The spin of four strongly repelling electrons on two tetrahedra that share a corner

The seven sites have one orbital each, and the 12 bonds are 1–2–3–4, 5–6–7, 1–3, 1–4, 1–5, 1–6, 1–7, 2–4 and 5–7. The Hamiltonian is H = −t Σ hᵢⱼ + U Σ nᵢ↑nᵢ↓, where hᵢⱼ = Σσ (c†ᵢσ cⱼσ + h.c.) hops along a bond. Here t = −1, so energies are in units of |t|.

This finite Hubbard model holds four electrons, and E(S) is its lowest energy with total spin S. Which spin does the ground state have at large U, and from which U on can that be proved?

Each U that suffices for the proof is rounded up, and any U up to which a trial state wins is rounded down. Ratios come from the printed numbers.

The one-electron levels are −1.64575, −1 (four times), 2 and 3.64575. The fully polarized state fills the lowest four, for an energy of −4.6458 at any U. Let T be the hopping, P project on states with no doubly occupied site, and Q = 1 − P. At U = ∞ only PTP is left.

S | multiplets in P | in Q | lowest of T | lowest of PTP
0 | 70 | 126 | −5.2915 | −4.0000
1 | 105 | 105 | −5.2915 | −4.5616
2 | 35 | 0 | −4.6458 | −4.6458

The quintet wins at U = ∞, and since that state feels no repulsion, its energy E* ≈ −4.6458 is an upper bound at every U. For another spin, let γ be the height of PTP above E*, and κ the depth of T below E*, so that Q(H − E*)Q ≥ U − κ. With B = QTP, the Schur complement shows that this spin lies above E* once U > κ + ‖B(PTP − E*)⁻¹B†‖, and more crudely once U > κ + ‖B‖²/γ. For S = 1 the crude value is about 0.6457 + 16.78/0.0842. Keeping all of QHQ gives the exact U at which the spin passes E*. Each value is rounded up and verified (0.04 s in all), and covers every larger U.

S | κ | γ | ‖B‖² | U that suffices: crude | with the resolvent | with all of QHQ
0 | 0.6457 | 0.6458 | 24.68 | 38.9 | 5.34 | 1.47
1 | 0.6457 | 0.0842 | 16.78 | 200 | 5.43 | 1.51

So the ground state is a quintet for every U ≥ 1.51. The crude test asks for 132 times that, and the resolvent for 3.6 times. A trial state with S = 1 beats E* at U = 1.5 and below. Uncertified values of E(S) − E*, for the spins that depend on U, are:

U | S = 0 | S = 1
0.5 | −0.373 | −0.374
1 | −0.155 | −0.160
2 | 0.132 | 0.048
5 | 0.368 | 0.065
10 | 0.473 | 0.074

Other electron numbers N < 7 go the same way. Near ties at U = ∞ are left undecided.

N | E* | other S | κ | γ | ‖B‖² | U with the resolvent | with all of QHQ
2 | −2.6458 (S = 1) | 0 | 0.6457 | 0.1316 | 16.00 | 4.84 | 1.55
3 | −3.6458 (S = 3/2) | 1/2 | 0.6457 | 0.0700 | 17.38 | 5.16 | 1.53
5 | −5.6458 (S = 5/2) | 1/2 | 0.6457 | 0.4097 | 23.20 | 4.78 | 1.17
5 | the same | 3/2 | 0.6457 | 0.1963 | 16.22 | 4.59 | 1.2
6 | −3.646 (S = 0, 1, 2 or 3, within 0.01) | – | – | – | – | – | –